Is there a complete gap above band 3 of a hexagonal lattice with plane group p3?

An atom in the infinite continuum has H = −∇² + V with

V = 0.8 [sin(2x − y) − sin(x − 2y) − sin(x + y)] + 0.8 [cos 2x + cos 2y + cos(2x − 2y)] − 0.8 [sin 2x − sin 2y − sin(2x − 2y)].

The coordinates are the phases bᵢ·r of the cell's reciprocal basis, so ∇² = ∂x² + ∂x∂y + ∂y², with energies in units of ħ²b₁²/2m. Reciprocal vectors G = (h, j) have integer entries, and |G|² = h² + hj + j². Bound Δ = min E₄(k) − max E₃(k), over the whole Brillouin zone of the primitive cell.

Bounds are rounded outwards (lower ones down, upper ones up), and squared distances are rounded up. Percentages and bounds on Δ come from the printed numbers, unless marked “before rounding” or “by slope”.

Term by term V ≥ −(0.8×3 + 0.8×3 + 0.8×3) = −7.2, and subdividing the cell proves V ≥ v = −3.84. Treated as separate oscillators (uncertified), the wells give Δ ≈ 0.40.

well at (in units of π) | per primitive cell | V | curvatures κ | quanta √(2κ) | lowest level
(0.22, 0.66) | 3 | −3.83 | 6.49, 7.79 | 3.60, 3.95 | −0.06
(4/3, 2/3) | 1 | −3.28 | 6.56, 6.56 | 3.62, 3.62 | 0.34

Symmetry and time reversal leave 1/6 of the zone, a triangle with corners Γ = (0, 0), K′ = (2/3, −1/3) and K = (1/3, 1/3), where |k|² ≤ 1/3. Plane waves up to a cutoff give upper bounds. On the rest H(k) ≥ d(G) = (|G| − |k|max)² − 3.84. If every d exceeds −0.1, subtracting Σ V|G⟩⟨G|V/(d + 0.1) over them (Schur) gives a lower matrix, whose levels below −0.1 are lower bounds at every k. Where a coarse search puts the edges, the two matrices give:

G² up to | waves | least d | E₃ at Γ | E₄ at (1/3, −1/15)
3 | 13 | (√4 − 0.577)² − 3.84 ≈ −1.8 | ≤ −0.204, no lower bound | ≤ 0.100, no lower bound
4 | 19 | (√7 − 0.577)² − 3.84 ≈ 0.4 | [−2.862, −0.316] | [−1.060, 0.040]
13 | 55 | (√16 − 0.577)² − 3.84 ≈ 7.9 | [−0.5529, −0.5450] | [−0.1973, −0.1919]
27 | 97 | (√28 − 0.577)² − 3.84 ≈ 18.4 | [−0.549168, −0.549085] | [−0.19499, −0.19488]
49 | 187 | (√52 − 0.577)² − 3.84 ≈ 40.2 | [−0.549141, −0.549140] | [−0.194958, −0.194957]

With 187 waves, the symmetry points and corners show that Δ ≤ −0.194 + 0.55 = 0.356:

k | levels for V = 0 | lower bands, roughly | E₃ | E₄
Γ | 0, 1 (×6) | −0.82, −0.55 | [−0.550, −0.549] | [−0.194, −0.193]
M = (1/2, 0) | 1/4 (×2), 3/4 (×2) | −0.71, −0.68 | [−0.578, −0.577] | [−0.195, −0.194]
K′ | 1/3 (×3), 4/3 (×3) | −0.67, −0.67 | [−0.628, −0.627] | [−0.189, −0.188]

In between, use that H(k) − |k|² is affine in k. Cut the domain into six cells and freeze the three lowest states of each centre. Their top Ritz value is at least E₃ and convex in k, so the corners prove E₃ ≤ −0.502:

corners | top Ritz value there
Γ, (1/3, −1/6), (1/6, 1/6) | −0.502, −0.535, −0.535
(1/6, 1/6), (1/3, −1/6), (1/3, 1/12) | −0.552, −0.525, −0.568
(1/6, 1/6), (1/3, 1/12), K | −0.558, −0.562, −0.599
(1/3, −1/6), (1/2, 0), (1/3, 1/12) | −0.539, −0.563, −0.560
(1/3, −1/6), K′, (1/2, 0) | −0.545, −0.599, −0.533
(1/3, 1/12), (1/2, 0), K | −0.569, −0.547, −0.593

For E₄, cut the domain afresh, and in each cell add to the lower matrix a large multiple of the projector on the centre's three lowest states. That has rank three, so the least eigenvalue μ is still at most E₄. For any point c, μ − |k − c|² is concave in k, so its least value at the corners bounds the whole cell. With rounded entries this gives E₄ ≥ −0.235:

corners | μ there | c | squared distance to c | least difference
Γ, (1/3, −1/6), (1/6, 1/6) | −0.203, −0.207, −0.207 | (0.17, 0) | 0.029, 0.028, 0.028 | −0.235
(1/6, 1/6), (1/3, −1/6), (1/3, 1/12) | −0.203, −0.210, −0.198 | (0.26, −0.01) | 0.024, 0.019, 0.021 | −0.229
(1/6, 1/6), (1/3, 1/12), K | −0.200, −0.199, −0.197 | (0.25, 0.25) | 0.021, 0.021, 0.021 | −0.221
(1/3, −1/6), (1/2, 0), (1/3, 1/12) | −0.207, −0.199, −0.201 | (0.41, −0.09) | 0.018, 0.025, 0.023 | −0.225
(1/3, −1/6), K′, (1/2, 0) | −0.203, −0.198, −0.209 | (0.49, −0.14) | 0.030, 0.035, 0.022 | −0.233
(1/3, 1/12), (1/2, 0), K | −0.198, −0.204, −0.200 | (0.42, 0.16) | 0.021, 0.020, 0.023 | −0.224

Conversely, E₃ ≥ −0.54914042 at Γ and E₄ ≤ −0.19527145 at about (0.283, 0), found by the bisection below, so Δ ≤ 0.35386897. The slack is the distance to that, as a share of its size. Now bisect the worst cell repeatedly, each half keeping its parent's bound if that is better. Here the corner values and distances aren't rounded. For comparison, the last column uses only that √(E + 3.84) has slope at most 1 in k, with at least as many cells.

cells | max E₃ ≤ | min E₄ ≥ | Δ ≥ | slack | time | Δ ≥, by slope
1 + 1 | −0.376 | −0.343 | 0.033 | 91% | 94 ms | −2.103
6 + 6 | −0.502 | −0.233 | 0.269 | 24% | 0.7 s | −0.917
24 + 24 | −0.546 | −0.205 | 0.341 | 3.6% | 2.9 s | −0.286
100 + 100 | −0.5491 | −0.1972 | 0.3519 | 0.56% | 12 s | 0.037
100 + 400 | −0.54914 | −0.19543 | 0.35371 | 0.045% | 32 s | 0.201
100 + 1600 | −0.54914037 | −0.19527153 | 0.35386884 | 3.7×10⁻⁵% | 100 s | 0.286

So 0.35386884 ≤ Δ ≤ 0.35386897, and the gap is complete. Before rounding, the cutoff's uncertainty in the two levels behind the upper bound makes up 71% of this interval. Discarding the cells whose bounds rule them out puts the maximum within 0.0012 of Γ and the minimum within 0.040 of (0.283, 0), up to symmetry, so the gap is indirect. The oscillator estimate is about 1.1 times the gap.

The same proof at other depths gives:

V scaled by | max E₃ | min E₄ | Δ
0.25 | [0.727, 0.728] | [0.759, 0.760] | [0.031, 0.033]
0.5 | [0.366, 0.367] | [0.539, 0.541] | [0.172, 0.175]
0.75 | [−0.064, −0.063] | [0.197, 0.198] | [0.260, 0.262]
1 | [−0.54914042, −0.54914037] | [−0.19527153, −0.19527145] | [0.35386884, 0.35386897]